An off-centre donor in a parabolic well and a perpendicular magnetic field

The confinement has ω_z = 0.5, and B = 1 lies along z. In effective atomic units and without spin, H = ½(p + A)² + 0.125(z − 2)² − 1/r, with A = (−½y, ½x, 0). Enclose E, the lowest level with L_z = m = −1, in the 3D continuum.

Bounds, including intermediate ones, are rounded outwards (lower ones down, upper ones up), and each ε up to which W ≥ 0 is proved is rounded down. Gaps and percentages come from the printed numbers.

In this sector H = H₀ − 1/r with H₀ = ½p² + 0.125ρ² + 0.125z² − ½z, where ρ² = x² + y². Its transverse frequency is 0.5. Its spectrum in the sector starts at E₀ = 2·0.5 + 0.5·0.5 − 0.5 = 0.75.

Dropping the harmonic terms leaves the Coulomb level n = 2, so E ≥ −1/8 − 0.5. By the diamagnetic inequality, 0.4(p + A)² − 1/r ≥ −0.5/0.8. The rest of H is at least 0.2118, so E ≥ −0.4132. The tangent 0.125ρ² ≥ 0.433 − 0.375/ρ² turns |m| = 1 into 0.5 and n into 1.5, so dropping the well in z, E ≥ −0.2893. Giving 0.195p² to the attraction puts its level n = 2 at −0.125/0.39. Then H₀ − 0.195p² starts at 1.25·√0.61 − 0.5 ≥ 0.4762. Together, E ≥ 0.1556. From above, the trial function r e^(−λr) with nℓ = 2p has ⟨H⟩ = 0.5λ² − 0.5λ + 0.9375/λ², and λ = 1.3 gives E ≤ 0.7498.

To prove E ≥ ε, show that H − ε has no negative eigenvalue. For a share t of the kinetic energy, write H − ε = [t(p² + λ²)/2 − 1/r] + W. The bracket is diagonal in the Sturmians, which are Coulomb functions with the common exponent λ and ⟨1/r⟩ = 1. Its entries are tλn − 1, with n = radial nodes + ℓ + 1, so only the first few are negative. If W ≥ 0, then W ≥ WP(PWP)⁻¹PW for any projector P (Aronszajn), and with P on a few Sturmians that leaves a finite matrix. For one function φ, with w = ⟨s, Wφ⟩ on each Sturmian s, the determinant changes sign, so that one negative eigenvalue is lifted, if ⟨φ, Wφ⟩ + Σw²/(tλn − 1) < 0. Sturmians left out of a table have w = 0.

Take t = 0.264, λ = 1.5 and ε = 0.268. Then H₀ − 0.132p² starts at 1.25·√0.736 − 0.5 ≥ 0.57238. That is at least ε + tλ²/2 = 0.565, so W ≥ 0. For the single Sturmian φ with nℓ = 2p,
  Wφ = [2.208/r − 1.393 + 0.125ρ² + 0.125z² − ½z]φ.
The table has each operator's element between s and φ at λ = 1. By scaling, w is their sum with the weights −1.393/1.5 ≈ −0.92867, 0.125/1.5³ ≈ 0.037037, 0.125/1.5³ ≈ 0.037037 and −0.5/1.5² ≈ −0.22222, plus 2.208 for s = φ.
s (nℓ) | overlap | ρ² | z² | z | w | tλn − 1 | w²/(tλn − 1)
2p | 2 | 12 | 3 | 0 | 0.9062 | −0.208 | −3.948
3p | −1 | −18 | −9/2 | 0 | 0.09534 | 0.188 | 0.04835
3d | 0 | 0 | 0 | 3 | −0.6667 | 0.188 | 2.364
4p | 0 | 18√10/5 | 9√10/10 | 0 | 0.5270 | 0.584 | 0.4756
4d | 0 | 0 | 0 | −√6/2 | 0.2722 | 0.584 | 0.1269
4f | 0 | −8√15/5 | 8√15/5 | 0 | 0 | 0.584 | 0
5p | 0 | −6√5/5 | −3√5/10 | 0 | −0.1242 | 0.98 | 0.01574
5f | 0 | 2√30/5 | −2√30/5 | 0 | 0 | 0.98 | 0
The last column and ⟨φ, Wφ⟩ = 0.9062 add up to −0.011 < 0. That lifts the bracket's only negative entry, so E ≥ 0.268.

A mixture φ = Σ c·s does better, at t = 0.32, λ = 1.2 and ε = 0.293. Then H₀ − 0.16p² starts at 1.25·√0.68 − 0.5 ≥ 0.53077. That covers ε + tλ²/2 = 0.5234. With ⟨X⟩ for ⟨s, Xφ⟩ at λ = 1.2,
  w = ⟨s, Wφ⟩ = 0.816·n·c − 1.013⟨1⟩ + 0.125⟨ρ²⟩ + 0.125⟨z²⟩ − 0.5⟨z⟩.
s (nℓ) | c | ⟨1⟩ | ⟨ρ²⟩ | ⟨z²⟩ | ⟨z⟩ | w | tλn − 1 | w²/(tλn − 1)
2p | 20 | 30.83 | 107.6 | 26.91 | 6.250 | 15.10 | −0.232 | −982.8
3p | 3 | −9.167 | −125.0 | −31.25 | −9.375 | 1.786 | 0.152 | 20.99
3d | 3 | 7.500 | 41.67 | 31.25 | 32.29 | −7.284 | 0.152 | 349.1
4p | 0 | −3.953 | 32.94 | 8.235 | 5.929 | 6.187 | 0.536 | 71.42
4d | 0 | −3.0619 | −51.031 | −38.273 | −4.2526 | −5.935 | 0.536 | 65.72
4f | 0 | 0 | −44.83 | 44.83 | 12.91 | −6.455 | 0.536 | 77.74
5p | 0 | 0 | 24.845 | 6.2113 | −1.3975 | 4.581 | 0.92 | 22.81
5d | 0 | 0 | 27.277 | 20.458 | −4.7735 | 8.354 | 0.92 | 75.86
5f | 0 | 0 | −1.268 | 1.268 | −4.564 | 2.282 | 0.92 | 5.660
6p | 0 | 0 | −12.33 | −3.081 | 0 | −1.926 | 1.304 | 2.8
6d | 0 | 0 | −5.568 | −4.176 | 0 | −1.218 | 1.304 | 1.1
Here Σ cw = 285.5 and the last column sums to −289.6. Their total is negative, so E ≥ 0.293.

Now P takes all Sturmians with n ≤ N. The upper bound is Rayleigh–Ritz's in the same shells, with its own λ, and both are checked in interval arithmetic.
N | functions | λ | t | lower | upper | gap/binding | seconds, given λ
2 | 1 | 1.6 | 0.243 | 0.275 | 0.75 | 1.1 | 0.01
3 | 3 | 1.9 | 0.18 | 0.303 | 0.48 | 0.42 | 0.009
4 | 6 | 2.1 | 0.1503 | 0.3203 | 0.381 | 0.14 | 0.01
6 | 15 | 2.1 | 0.1474 | 0.3289 | 0.3357 | 0.016 | 0.02
8 | 28 | 2.1 | 0.1471 | 0.32988 | 0.33044 | 0.0013 | 0.02
11 | 55 | 2.5 | 0.1114 | 0.329986 | 0.3300232 | 8.9e-5 | 0.04
15 | 105 | 3 | 0.08173 | 0.33001649 | 0.33001681 | 7.6e-7 | 0.09
The binding energy obeys 0.41998319 ≤ E₀ − E ≤ 0.41998351, and relative gaps use its lower end. The earlier lower bounds fall short of the best upper one by 227% (free atom), 177% (diamagnetic inequality), 147% (tangent), 42% (shared kinetic energy), 15% (one-function projection) and 8.8% (mixture). For a host like InP (mass 0.08, permittivity 12.5) the energy unit is 13.9 meV, so this level lies about 5.84 meV below E₀ at 9.63 T.

Keeping only the lowest angular momenta, at N = 11 and the same λ, with t searched afresh:
max ℓ | its weight in ψ at N = 15 (uncertified) | lower | upper
1 | 0.5480 | 0.22 | 0.68
2 | 0.3377 | 0.312 | 0.429
3 | 0.0948 | 0.3281 | 0.354
4 | 0.0170 | 0.32981 | 0.3343
5 | 0.0022 | 0.329943 | 0.33060

At N = 11 and λ = 2.5, a small t leaves more Sturmians with tλn < 1, and a large t makes W ≥ 0 fail sooner:
t | 1/(tλ) | W ≥ 0 is proved up to ε = | lower
0.01 | 40.0 | 0.7124 | none found
0.03 | 13.3 | 0.6373 | none found
0.06 | 6.67 | 0.5244 | 0.32980
0.1114 | 3.59 | 0.3301 | 0.329986
0.22 | 1.82 | −0.0836 | −0.084

The best Ritz function's moments (uncertified), with the first trial's in brackets, are ⟨1/r⟩ ≈ 0.463 (0.650), ⟨ρ²⟩ ≈ 3.49 (3.55), ⟨z²⟩ ≈ 3.34 (0.888) and ⟨z⟩ ≈ 1.53 (0).

Other levels, bounded the same way:
sector | level | lower | upper | level − E ≥ | ≤
m = 0 | 1 | 0.08229 | 0.08230 | −0.24773 | −0.24771
m = −2 | 1 | 0.39992 | 0.39993 | 0.06990 | 0.06992
m = −3 | 1 | 0.44020 | 0.44021 | 0.11018 | 0.11020

The sector's lowest level of H + gz is concave in g, and its slope is the mean ⟨z⟩. So the chords between lower bounds at ±g and E ≤ 0.33001681 enclose that mean.
g | lower at g | lower at −g | mean ≥ | ≤
0.1 | 0.46331281 | 0.15620536 | 1.33 | 1.74
0.01 | 0.34509503 | 0.31453191 | 1.507 | 1.549
0.002 | 0.33306453 | 0.32695219 | 1.5238 | 1.5324